Three spinless fermions in a box with a barrier, in one dimension

Three spinless fermions (ħ = m = 1) move in the continuum between hard walls at x = ±3, in the potential v(x) = 0.5χ[−0.25, 0.25], where χ is 1 on its interval and 0 elsewhere. They have the softened dipolar repulsion w(r) = 0.5/(r² + 1)^(3/2). E is the lowest level, and E′ the second level.

Bounds, including those on w, one-particle levels and Onsager's cost, are rounded outwards (lower ones down, upper ones up). Tabulated gaps come from the printed numbers.

The lowest one-particle levels are:
orbital | free wavenumber | energy to first order in v | certified at least
1 | (1/6)π | 0.137 + 0.083 | 0.211
2 | (1/3)π | 0.548 + 0.002 | 0.550
3 | (1/2)π | 1.234 + 0.079 | 1.314
4 | (2/3)π | 2.193 + 0.007 | 2.200
5 | (5/6)π | 3.427 + 0.072 | 3.501
Dropping w gives E ≥ 0.211 + 0.550 + 1.314 = 2.075, and w ≥ w(6) ≥ 0.002 for each of three pairs raises that to 2.081.

Onsager: w is positive definite, so the three particles with countercharges 0.8, 0.9 and 0.8 at −1.75, 0 and 1.75 have energy ≥ 0, self-terms included. In place of their repulsion, v gains 0.8w(|x + 1.75|) + 0.9w(|x|) + 0.8w(|x − 1.75|), at a cost of ½(3 + 0.8² + 0.9² + 0.8²)w(0) + 1.44w(1.75) + 0.64w(3.5) ≤ 1.368. The new levels give E ≥ 0.643 + 0.954 + 1.728 − 1.368 = 1.957, worse than dropping w.

A preliminary trial state gives E ≤ 2.3. Bazley's inequality w ≥ P[P(w + c)⁻¹P]⁻¹P − c holds for any projection P and shift c > 0. If P keeps the orbital products with energy under the cutoff 2.3 + 3c, all others stay at or above 2.3, and a finite matrix gives the bound. Projected singly, the pairs in the orbitals (1,2,3), even or odd under exchange, would trade means for harmonic means:
pair | number | ⟨w⟩ | 1/⟨1/(w + 0.2)⟩ − 0.2
(1,2) odd | 1 | 0.159 − 0.107 ≈ 0.052 | 0.042
(1,3) odd | 1 | 0.156 − 0.070 ≈ 0.086 | 0.069
(2,3) odd | 1 | 0.147 − 0.066 ≈ 0.081 | 0.058
First order is about 2.075 + 0.052 + 0.086 + 0.081 ≈ 2.294. The cutoff 2.9 keeps one state and gives 2.250. The best trial state's main configurations in the first eight orbitals have these uncertified weights.
orbitals | energy | in that matrix's lowest state | in the best trial state
(1,2,3) | 0.211 + 0.550 + 1.314 = 2.075 | 1.0000 | 0.9978
(1,3,4) | 0.211 + 1.314 + 2.200 = 3.725 | left out | 0.0017
all others | – | under 0.0005 | 0.0005

Rayleigh–Ritz gives upper bounds, and gaps are relative to w's effect, 0.216.
c | cutoff | states | lower | upper | gap | time
0.2 | 2.9 | 1 | 2.250 | 2.296 | 21% | 40 ms
0.5 | 3.8 | 3 | 2.279 | 2.293 | 6.5% | 40 ms
1.5 | 6.8 | 11 | 2.2892 | 2.2916 | 1.1% | 40 ms
3 | 11.3 | 32 | 2.29073 | 2.29107 | 0.16% | 50 ms
7 | 23.3 | 121 | 2.290968 | 2.290986 | 0.0083% | 60 ms
So 2.290968 ≤ E ≤ 2.290986. Even without w, the enclosures of the orbital energies would leave a gap of 7.5×10⁻⁶. The trial state has ⟨Σw⟩ ≈ 0.211 and largest natural occupations 1.000, 1.000, 1.000, under 0.001.

The same method encloses the other states.
state | bound without w | main orbitals and weight | lower | upper | minus E
second level | 2.961 | (1,2,4), over 99% | 3.211241 | 3.211260 | [0.920255, 0.920292]
third level | 3.725 | (1,3,4), 99% | 3.9944596 | 3.9944681 | [1.7034736, 1.7035001]

Other repulsions give:
w | E | E′ − E
0.05/(r² + 1)^(3/2) | [2.09727, 2.09729] | [0.88972, 0.88976]
0.125/(r² + 1)^(3/2) | [2.13008, 2.13010] | [0.89485, 0.89489]
0.25/(r² + 1)^(3/2) | [2.18429, 2.18431] | [0.90337, 0.90340]
0.75/(r² + 1)^(3/2) | [2.39545, 2.39547] | [0.93696, 0.93699]